Random springs in a harmonic diamond lattice: the zero-point energy

Atoms of mass 1 on an infinite diamond lattice move in three dimensions. A spring along the unit vector d costs ½K(d·(x_i − x_j))², with K = 4 to first neighbours (2 springs per atom) and K = 1 to second neighbours (6 springs per atom). Independently, with probability 1/5, each spring has its stiffness multiplied by 1/9.
Bound the quantum ground-state energy per atom, e, with ħ = 1.

Bounds and ranges, including those in percent, are rounded outwards (lower ends down, upper ends up). Gaps and other percentages come from the printed bounds.

Let ξ = 1 or 1/9 be the factor on a spring's stiffness, so that ξ_k = ⟨ξᵏ⟩ = 37/45, 65/81, 2917/3645, 5249/6561. With D the force-constant matrix in mass-weighted coordinates, e = ½ tr √D per atom. This is 4.3529 to 4.3541 if every ξ = 1, and 1.4509 to 1.4514 if every ξ = 1/9. It is jointly concave in the ξ's and, as a trace norm, jointly convex in their square roots. By Jensen's inequality, the uniform crystal with ξ = 37/45 gives e ≤ 3.949, and that with ξ = 169/225 = ⟨√ξ⟩² gives e ≥ 3.772. The latter is also the energy of two pure domains, up to rounding.

At most μ₀ = 3 modes per atom can have ω > 0. The moments μ_k = tr Dᵏ per atom are sums over closed walks on the springs. Staying on one has the weight K(1/m_i + 1/m_j), and stepping to another at the same atom ±K/m times the cosine of their angle. Using one spring j times brings a factor ξ_j:
μ₁ = 28ξ₁ = 1036/45
μ₂ = 152ξ₂ + (556/3)ξ₁² = 1502164/6075
μ₃ = 1072ξ₃ + 2648ξ₁ξ₂ + (6526/9)ξ₁³ ≈ 3008.128
μ₄ = 8288ξ₄ + (70336/3)ξ₁ξ₃ + (202822/27)ξ₂² + (564628/27)ξ₁²ξ₂ + (20789/27)ξ₁⁴ ≈ 38592.05

Now 2e sums ω over the modes, and μ_k sums ω²ᵏ. By Hölder's inequality, e ≤ ½√(μ₀μ₁) ≤ 4.156 and e ≥ ½√(μ₁³/μ₂) ≥ 3.512. Polynomials that are nonnegative for ω ≥ 0 and have no odd power beyond ω, summed over the modes, do better:
(ω − 2)²(ω − 3.5)²(ω² + 11ω + 37.25) = ω⁶ − 39.5ω⁴ + 850.3125ω² − 2329.25ω + 1825.25 ≥ 0, so 4658.5e ≤ 1825.25μ₀ + 850.3125μ₁ − 39.5μ₂ + μ₃, or e ≤ 3.927.
ω(ω − 3)⁴(ω³ + 12ω² + 52.2ω + 86.4) = ω⁸ − 37.8ω⁶ + 567ω⁴ − 5103ω² + 6998.4ω ≥ 0, so 13996.8e ≥ 5103μ₁ − 567μ₂ + 37.8μ₃ − μ₄, or e ≥ 3.743.

Such polynomials with n double roots need the moments up to μ_2n, and the best roots are Gauss nodes. The moments are exact, from an expansion in the fluctuations of ξ with the listed number of terms.
n | μ_2n/μ_(2n−1) | terms | e ≥ | e ≤ | gap/upper bound | seconds from n − 1 to n
2 | 12.8 | 12570 | 3.800 | 3.923 | 3.1% | 0.03
3 | 13.5 | 321198 | 3.861 | 3.903 | 1.1% | 0.8
In all, 3.861 ≤ e ≤ 3.903.

The random mixture lies 2.3% to 3.5% above two pure domains. At other probabilities, with n = 3:
probability | μ₁ | μ₂ | e ≥ | e ≤ | excess over domains
0.1 | 1148/45 | 290.84 | 4.101 | 4.137 | 0.9% to 1.9%
0.25 | 196/9 | 55060/243 | 3.736 | 3.782 | 2.9% to 4.3%
0.5 | 140/9 | 32596/243 | 3.053 | 3.123 | 5.1% to 7.7%
0.75 | 28/3 | 60 | 2.262 | 2.360 | 3.9% to 8.5%
0.9 | 5.6 | 5468/225 | 1.745 | 1.841 | 0.1% to 5.8%